Two electrons in a prolate quantum dot

Two electrons in a trap with frequencies 1.5, 1.5 and 1 have the relative Hamiltonian H = p² + ¼[2.25(x² + y²) + z²] + λ/r on ℝ³, in oscillator units, with λ = 20. E₁ ≤ E₂ ≤ … are its triplet levels that are even in z, with angular momentum 3 about that axis.

Bounds, including ρ, are rounded outwards (lower ones down, upper ones up). Gaps come from the printed numbers.

At λ = 0, the levels (i + ½) + 1.5(j + 1), with i even and j = 3, 5, …, begin with 6.5 at (0, 3), 8.5 at (2, 3), 9.5 at (0, 5), 10.5 at (4, 3), 11.5 at (2, 5), 12.5 at (0, 7), 12.5 at (6, 3), 13.5 at (4, 5), 14.5 at (2, 7), 14.5 at (8, 3) and 15.5 at (0, 9). The tangent 20/r ≥ 30/3.47 − 10r²/3.47³ takes 0.95735 off each squared trap frequency, leaving modes 0.2065 and 1.1369. So E₁ ≥ 13.296 from 8.6455 + 0.5 × 0.2065 + 4 × 1.1369 and E₂ ≥ 13.709 from 8.6455 + 2.5 × 0.2065 + 4 × 1.1369.

Trial functions are rᵏ Y(l, m = 3) exp(−0.3r²), with θ the angle from the z axis and |l| ≤ k ≤ D. H sends rᵏ to [l(l + 1) − k(k + 1)]rᵏ⁻² + λrᵏ⁻¹ + (1.2k + 1.8)rᵏ + (0.2025 − 0.3125 cos²θ)rᵏ⁺², and between l = 3, 5 and 7, cos²θ has diagonal 1/9, 41/117, 93/221 and couplings √(16/891) and √(72/1859).

Levels rise with λ, and if Eₙ₊₁ ≥ ρ, a state with mean η < ρ and variance σ² proves Eₙ ≥ η − σ²/(ρ − η). So start from E₁₁ ≥ 15.5, and raise λ while the Ritz value of E₁₀ (D = 28) stays under that.
λ | Ritz values just below η | η − σ²/(ρ − η) | from here on
3 | 13.31, 13.62, 14.33, 15.26 | 15.3875 − (3.8×10⁻¹²)/(15.5 − 15.3875) | E₁₀ ≥ 15.387
3 | 12.44, 13.31, 13.62, 14.33 | 15.2557 − (9.3×10⁻¹⁰)/(15.387 − 15.2557) | E₉ ≥ 15.255
6 | 12.25, 13.35, 14.10, 14.70 | 15.15002 − (1.28×10⁻¹¹)/(15.255 − 15.15002) | E₈ ≥ 15.15
7 | 12.19, 12.54, 13.65, 14.37 | 15.0541 − (5.3×10⁻¹³)/(15.15 − 15.0541) | E₇ ≥ 15.054
9.5 | 11.57, 13.07, 13.25, 14.39 | 15.0123 − (4.1×10⁻¹¹)/(15.054 − 15.0123) | E₆ ≥ 15.012
11.5 | 11.01, 12.17, 13.71, 13.85 | 14.9652 − (9.2×10⁻¹⁴)/(15.012 − 14.9652) | E₅ ≥ 14.965
14.5 | 12.05, 13.07, 14.55 | 14.8208 − (2.0×10⁻¹³)/(14.965 − 14.8208) | E₄ ≥ 14.82
15 | 12.22, 13.22 | 14.6880 − (9.9×10⁻¹³)/(14.82 − 14.6880) | E₃ ≥ 14.687
19.5 | 13.67 | 14.5303 − (3.3×10⁻¹⁴)/(14.687 − 14.5303) | E₂ ≥ 14.53

At λ = 20, take ρ = 14.53. The same inequality, Temple's, now bounds E₁ from the unrounded η and σ². E₁'s gap is relative to its Coulomb shift 7.33.
D | functions | E₁ | σ² for E₁ | gap | time
4 | 2 | [13.33, 14.11] | 0.33 | 11% | 4 ms
6 | 6 | [13.68, 13.90] | 0.13 | 3.0% | 6 ms
8 | 12 | [13.782, 13.836] | 0.037 | 0.74% | 10 ms
12 | 30 | [13.82484, 13.82548] | 0.00045 | 0.0087% | 20 ms
16 | 56 | [13.8254171, 13.8254190] | 1.3×10⁻⁶ | 2.6×10⁻⁵% | 40 ms
24 | 132 | [13.825418825, 13.825418826] | 1.4×10⁻¹² | 1.4×10⁻⁸% | 70 ms
Neither 8.5 nor 13.709 could have served as Temple's ρ for E₁. E₁'s trial state has weights 0.7155, 0.2469, 0.0346, 0.0028, 0.0002 in l = 3, 5, 7, 9, 11, and under 0.0001 in each other l.